Cutting a C₁₁H₁₁ radical with one square into fragments: lower bounds in the Hubbard model

The molecule is C₁₁H₁₁, with the SMILES [CH2]C=C(C=C)C1=CC(C=C)=C1. Its 11 carbons, numbered in that order, have one π orbital each, and the 11 bonds are 1–2–3–4–5, 6–7–8–9–10, 3–6, 6–11 and 8–11. The Hamiltonian is H = −t Σ hᵢⱼ + U Σ nᵢ↑nᵢ↓, where hᵢⱼ = Σσ (c†ᵢσ cⱼσ + h.c.) hops along a bond. Here t = 1 and U = 4, so energies are in units of t.

We bound E₀, the lowest energy of this finite lattice model with 11 π electrons, using interacting pieces of at most six atoms.

Bounds are rounded outwards (lower ones down, upper ones up, after a tiny safety margin that can shift even round values), unless marked “about”. Gaps and percentages come from the printed numbers.

From above, the best determinant found gives −4.989 and a Lanczos vector of spin 1/2 over 213,444 determinants gives E₀ ≤ −6.053, with a hopping energy of −10.1. For a lower bound, put xᵢ = nᵢ − 1 and qᵢ = xᵢ²/2. Since Σxᵢ = 0, the on-site terms equal 4Σqᵢ. If H is cut into pieces, E₀ is at least the sum of their lowest eigenvalues, each taken over all electron numbers N and spins S (Anderson's bound).

Start with the bonds. Each term is shared equally among those of the 11 pieces that contain it. Like pieces share a row.

piece | how many | N, S | energy ≥
−h₁₂ + 4q₁ + 2q₂ | 3 | 2, 0 | −1.00001
−h₂₃ + 2q₂ + (4/3)q₃ | 7 | 2, 0 | −1.33334
−h₃₆ + (4/3)(q₃ + q₆) | 1 | 2, 0 | −1.44152

So E₀ ≥ −3×1.00001 − 7×1.33334 − 1.44152 = −13.77493. The pieces' ground states disagree: ⟨q₂⟩ is 0.100 in {1, 2} but 0.154 in {2, 3} (the symmetry-averaged trial state has 0.099). Moving a little of a term to the piece where it contributes the higher energy raises the sum.

The next table tunes the shares, then adds a free-electron piece that spans the whole graph (its minimum is −Σ|one-electron levels|), and then lets overlapping pieces trade terms Sᵢ·Sⱼ, xᵢxⱼ and longer hops that cancel in the sum. A piece that lies inside a larger one is dropped. A linking piece is a bond that those rings miss, with its neighbours if that makes at most six.

pieces | how many | atoms in each | equal | tuned | free piece | trades | gap/hopping energy | seconds
bonds | 11 | 2 | −13.775 | −13.597 | −10.132 | −10.132 | 40% | 1.0
stars (an atom and its neighbours) | 8 | 3–4 | −8.382 | −7.255 | −7.209 | −7.130 | 11% | 2.4
connected triples | 14 | 3 | −9.358 | −8.200 | −7.875 | −7.832 | 18% | 3.4
squares with linking pieces | 5 | 4–6 | −7.659 | −6.669 | −6.669 | −6.566 | 5.1% | 9.3
connected sets of four | 18 | 4 | −9.061 | −6.887 | −6.887 | −6.712 | 6.5% | 6.2
bonds with all their neighbours | 6 | 5–6 | −7.759 | −6.550 | −6.550 | −6.460 | 4.0% | 15

For the bonds with all their neighbours, the three steps remove 71%, 0% and 5% of the equal shares' gap. Without the free piece, the tuned bonds do worse than simply dropping U, which gives about −13.08.

Here is a whole certificate on the bonds with all their neighbours, with the shares from the column “tuned” rounded. One piece is left with no terms. Copies are images under the symmetries of H. A piece's slack is its mean in the symmetry-averaged trial state less its bound.

piece | copies | N, S | energy ≥ | slack
−h₁₂ − 0.8h₂₃ − 0.2h₃₄ − 0.25h₃₆ + 4(q₁ + q₂) + 2.1q₃ + 0.1q₆ | 2 | 5, 1/2 | −1.397 | 0.089
−0.5h₃₆ − (h₆₇ + h₆,₁₁) − 0.7(h₇₈ + h₈,₁₁) − 0.2q₃ + 3.8q₆ + 3.75(q₇ + q₁₁) + 1.35q₈ | 1 | 5, 1/2 | −2.151 | 0.202
−0.05(h₇₈ + h₈,₁₁) + 0.1(q₇ + q₁₁) + 0.15q₈ | 1 | 3, 1/2 | −0.084 | 0.033
−0.25(h₇₈ + h₈,₁₁) − (h₈₉ + h₉,₁₀) + 0.15(q₇ + q₁₁) + 2.5q₈ + 4(q₉ + q₁₀) | 1 | 5, 1/2 | −1.558 | 0.119

So E₀ ≥ −2×1.397 − 2.151 − 0.084 − 1.558 = −6.587. The slacks of all copies add up to 0.532, which is this certificate's gap up to rounding, and 38% of that lies in the piece on {3, 6, 7, 8, 11}. The best entry in the table of all the cuts gives −6.460 ≤ E₀ ≤ −6.053.